The electric field gradient at N in isocyanogen from energy bounds alone

Isocyanogen, CNCN, is linear, in the order C–N–C′–N′ along z. It has C–N = 1.19 Å, N–C′ = 1.31 Å and C′–N′ = 1.16 Å. Ĥ is the Coulomb Hamiltonian of 8 electrons (18 more are frozen) in 9 orbitals: 8σ² 9σ² 2π⁴ of Hartree–Fock (RHF) in cc-pVDZ, and the lowest 5 of the 7 virtual combinations closest to the STO-3G space. Its rounded integrals define a finite-basis problem, not the continuum one. Energies are in mEh, with totals counted from E(RHF) = −184.574 Eh. The Fock levels are 8σ −606 (92% on N′), 9σ −548 (94% on C), 2π −477 (45% on N′), 3π 156 (54% on C), 4π 376 (37% on C′) and 10σ 426 (50% on C′). Percentages are uncertified weights of orbitals on atoms and, below, of vectors in excitations i → a of the RHF determinant (only the largest are listed).

ψ is the lowest of 1386 ¹A₁ states (in C₂v), and A is the electric field gradient at N, Σq(3z² − r²)/r⁵ over all other charges q, about that nucleus (in a.u.). Operators are projected on these states. Enclose ⟨A⟩ in ψ from the concavity of the lowest energy of Ĥ + λA, using a sharp floor under the second level and these trial states, found anew at each λ in fixed orbitals: configuration interaction truncated by excitation rank. Bounds are rounded outwards. Widths are taken from the printed bounds; other table entries, intermediate steps and diagnostics use unrounded values.

As exceptions, the worked example's bounds on ⟨A⟩, its δ, each λ* and ratios quoted in the text come from the printed numbers. The Ritz bound U is rounded up, and Temple's L down.

Shell by shell, RHF gives 0.2785 (nuclei and frozen electrons) − 2×0.0290 (8σ) − 2×0.2176 (9σ) + 4×0.1596 (2π) ≈ 0.424. A's spectrum lies between A₋ = −1.29 and A₊ = 3.39. With ψ as a trial state, the lowest ¹A₁ level of Ĥ + λ(A − 0.42) obeys E₀(λ) ≤ E₀(0) + λ(⟨A⟩ − 0.42). So ⟨A⟩ is enclosed by a Ritz bound U ≥ E₀(0) and Temple's L = E − σ²/(β − E) ≤ E₀(±λ), where E and σ are a trial state's mean energy and spread. β is the second level (at λ = 0, 90% 2π → 3π) rounded down, and is proved by an untimed Cholesky factorization after lifting the lowest state. λ is in mEh per a.u.

CISDT (280 functions) has U = −77.2. At λ = 200, L = −112.74 − 85.008²/(195 + 112.74) ≈ −136.3, so ⟨A⟩ ≥ 0.42 + (−136.3 + 77.2)/200 ≈ 0.12. At λ = −100, L = −84.44 − 82.990²/(234 + 84.44) ≈ −106.1, so ⟨A⟩ ≤ 0.42 + (−77.2 + 106.1)/100 ≈ 0.71.
λ | E | σ | β | L | ⟨A⟩
−500 | −360.8 | 122 | −68 | −411.5 | ≤ 1.09
−200 | −112.5 | 84.7 | 193 | −136.0 | ≤ 0.72
−100 | −84.4 | 83.0 | 234 | −106.1 | ≤ 0.71
−50 | −78.5 | 82.6 | 244 | −99.7 | ≤ 0.87
−20 | −77.2 | 82.5 | 246 | −98.3 | ≤ 1.48
0 | −77.2 | 82.4 | 246 | −98.3 | –
50 | −80.3 | 82.5 | 242 | −101.4 | ≥ −0.07
100 | −87.3 | 82.9 | 231 | −109.0 | ≥ 0.10
200 | −112.7 | 85.0 | 195 | −136.3 | ≥ 0.12
500 | −271.4 | 111 | −4 | −317.8 | ≥ −0.07
1000 | −752.5 | 249 | −545 | −1051.5 | ≥ −0.56

Summed over excited states, the uncertified curvature −E₀″(0) is χ = 2×0.282²/471 (67% 2π → 3π) + 2×0.222²/576 (47% 8σ → 10σ) + 2×0.497²/619 (50% 9σ → 10σ) + 2×0.224²/970 (24% 2π² → 3π²) + … ≈ 0.00174. If the uncertainty δ = U − L(0) = 21.1 and χ stayed constant, ±λ would give a width of 2δ/λ + χλ, which is least, 0.54, at λ* = √(42.2/0.00174) ≈ 160. Of the actual 0.59, rounding aside, about 49% comes from the errors of L, 43% from curvature and the rest from the error of U.

For each trial space, trying round λ in a range set by λ*, the excitation gap and A's spread, and with the width in units of 0.0237, the distance from RHF's 0.4239 to the uncertified true 0.4002:
trial | dimension | ms each | δ | λ* | best λ tried | lower | upper | width
RHF | 1 | <0.1 | 410 | 690 | ±200 | A₋ | A₊ | 200
CISD | 68 | 0.6 | 32 | 190 | ±200 | 0.00 | 0.81 | 34
CISDT | 280 | 4 | 21 | 160 | 200, −100 | 0.12 | 0.71 | 25
CISDTQ | 726 | 36 | 0.91 | 32 | ±50 | 0.33 | 0.47 | 5.9
CISDTQ5 | 1128 | 160 | 0.33 | 19 | ±20 | 0.366 | 0.435 | 2.9
CISDTQ56 | 1339 | 280 | 0.0067 | 2.8 | ±2 | 0.395 | 0.406 | 0.46

From CISDT to CISDTQ56, δ shrinks 3100-fold and the width 54-fold. The RHF value, 0.4239, is first excluded by CISDTQ56, and that proves that correlation in this space lowers ⟨A⟩ by 0.017 to 0.029 a.u. ⟨A⟩ is positive, as CISDT is the first to prove. Of the uncertified shift, −0.0237, changes of occupation (chiefly 8σ −0.014, 9σ −0.030, 2π −0.094, 3π +0.080 and 4π +0.050) supply 0.0182. The other −0.0419 is off-diagonal, A_pq times the density matrix, with its largest terms from 2π–4π (4×0.295×(−0.0190) ≈ −0.022), 3π–4π (4×0.285×(−0.0122) ≈ −0.014) and 2π–3π (4×0.216×(−0.0135) ≈ −0.012).

Varying N–C′, with new orbitals, CISDTQ56 gives:
N–C′ | RHF value | β − U | δ | λ | lower | upper
1.20 Å | 0.322 | 295 | 0.0077 | ±5 | 0.287 | 0.299
1.31 Å | 0.424 | 326 | 0.0067 | ±2 | 0.395 | 0.406
1.40 Å | 0.509 | 348 | 0.0060 | ±2 | 0.4803 | 0.4903

So ⟨A⟩ rises at each step from 1.20 Å to 1.40 Å.